XY triangular prism of six spins with a mode that reaches two spins

With Pauli matrices X, Y, Z, and no cut-off on the quanta, whose energy is the unit,
H = h + a†a + gV(a + a†), g = 0.6,
h = X₁X₂ + Y₁Y₂ + X₁X₃ + Y₁Y₃ + X₁X₄ + Y₁Y₄ + X₂X₃ + Y₂Y₃ + X₂X₅ + Y₂Y₅ + X₃X₆ + Y₃Y₆ + X₄X₅ + Y₄Y₅ + X₄X₆ + Y₄Y₆ + X₅X₆ + Y₅Y₆,
V = Z₁ + Z₆.
Enclose the lowest energy E.

Bounds are rounded outwards (lower ones down, upper ones up). Gaps come from the printed numbers.

h has the lowest level −8.472. With |A|² = A†A, dropping |a + gV|² leaves h − 0.36V² ≥ −9.274, where
V² = 2 + 2Z₁Z₆.
The bound ignores the commutators
C = [h, V] = 2i(X₁Y₂ − Y₁X₂ + X₁Y₃ − Y₁X₃ + X₁Y₄ − Y₁X₄ − X₃Y₆ + Y₃X₆ − X₄Y₆ + Y₄X₆ − X₅Y₆ + Y₅X₆),
D = [V, C] = −4(X₁X₂ + Y₁Y₂ + X₁X₃ + Y₁Y₃ + X₁X₄ + Y₁Y₄ + X₃X₆ + Y₃Y₆ + X₄X₆ + Y₄Y₆ + X₅X₆ + Y₅Y₆),
C†C = 48 − 8(Z₁Z₂ + Z₁Z₃ + Z₁Z₄ − X₂X₃ − Y₂Y₃ − X₂X₄ − Y₂Y₄ − X₃X₅ − Y₃Y₅ + Z₃Z₆ − X₄X₅ − Y₄Y₅ + Z₄Z₆ + Z₅Z₆) + 16(X₁X₆ + Y₁Y₆ + X₃X₄ + Y₃Y₄) − 8(X₁Y₂X₃Y₆ − X₁Y₂Y₃X₆ − Y₁X₂X₃Y₆ + Y₁X₂Y₃X₆ + X₁Y₂X₄Y₆ − X₁Y₂Y₄X₆ − Y₁X₂X₄Y₆ + Y₁X₂Y₄X₆ + X₁Y₂X₅Y₆ − X₁Y₂Y₅X₆ − Y₁X₂X₅Y₆ + Y₁X₂Y₅X₆ + X₁X₃Y₄Y₆ + X₁Y₃X₄Y₆ + Y₁X₃Y₄X₆ + Y₁Y₃X₄X₆ + X₁Y₃X₅Y₆ − X₁Y₃Y₅X₆ − Y₁X₃X₅Y₆ + Y₁X₃Y₅X₆ + X₁Y₄X₅Y₆ − X₁Y₄Y₅X₆ − Y₁X₄X₅Y₆ + Y₁X₄Y₅X₆) + 16(X₁Y₃Y₄X₆ + Y₁X₃X₄Y₆).

Eigenstates have ⟨[H, Va]⟩ = ⟨(C − V)a − gV²⟩ = 0. Adding cg times this and its adjoint turns the square into |a + g(1 − c)V − gcC|², and leaves h − g²[(1 + c²)V² − c(1 − c)D + c²C†C]. Its lowest level, a lower bound on E for any c, is at least −8.951 at c = 0.05, −8.786 at 0.1, −8.784 at 0.15, −8.964 at 0.2 and −9.362 at 0.25 (near the best of eleven values tried, 10 ms in all). For c = 0.15 the operator is
h − 0.3681V² + 0.0459D − 0.0081C†C.

The adiabatic bound works with the coordinate q = (a + a†)/2 instead. The zero-point energy of an oscillator of frequency κ gives a†a ≥ (1 − κ²)q² − (1 − κ)/2, and what is left can be minimized at each q. The lowest level of h + 1.2qV is concave in q, so it lies above its chords, and its slope is at most 2.4 in size. At q = 0, ±0.2, …, ±1.4 it is at least −8.473, −8.497, −8.569, −8.687, −8.846, −9.043, −9.274, −9.533. With κ = 0.6 the worst piece is −8.473 − 0.12q + 0.64q² − 0.2, at q ≈ 0.094, so E ≥ −8.679. A finer and wider grid gives −8.654 at κ = 0.65, and a coherent state at q = 0 gives E ≤ −8.472.

Ritz gives −8.596 with 1 quantum, −8.6156 with 2 and −8.620069 with 4. From below, E ≥ x if every 64×64 pivot Fₙ = h + n − x − (n + 1)g²VFₙ₊₁⁻¹V is positive, where a completed square shows Fₙ ≥ n/2 for large n. With that and Ritz at 19 quanta, E is in [−8.6201681, −8.6201680] (70 ms). Relative to the shift from h's level (≈ 0.148) the gaps are 442% (square), 111% (commutator) and 23% (adiabatic).

uncertified means | h | V² | D | C†C
lowest level at c = 0 | −8.43 | 2.36 | 22.34 | 62.60
at c = 0.15 | −8.46 | 2.24 | 22.49 | 65.96
Ritz state, with ⟨a†a⟩ ≈ 0.059 | −8.33 | 2.21 | 21.95 | 69.72

As g varies, with the lower bounds on the left:
g | square | commutator (c) | adiabatic (κ) | E | coherent state
0.15 | −8.520 | −8.490 (0.1) | −8.483 (0.98) | [−8.481, −8.480] | −8.472
0.3 | −8.664 | −8.545 (0.1) | −8.513 (0.92) | [−8.505, −8.504] | −8.472
0.45 | −8.912 | −8.640 (0.1) | −8.567 (0.82) | [−8.550, −8.549] | −8.472
0.6 | −9.274 | −8.784 (0.15) | −8.654 (0.65) | [−8.621, −8.620] | −8.472
0.9 | −10.403 | −9.230 (0.15) | −9.141 (0.15) | [−8.949, −8.948] | −8.682
1.2 | −12.187 | −10.932 (0.1) | −11.054 (0.05) | [−10.577, −10.576] | −10.563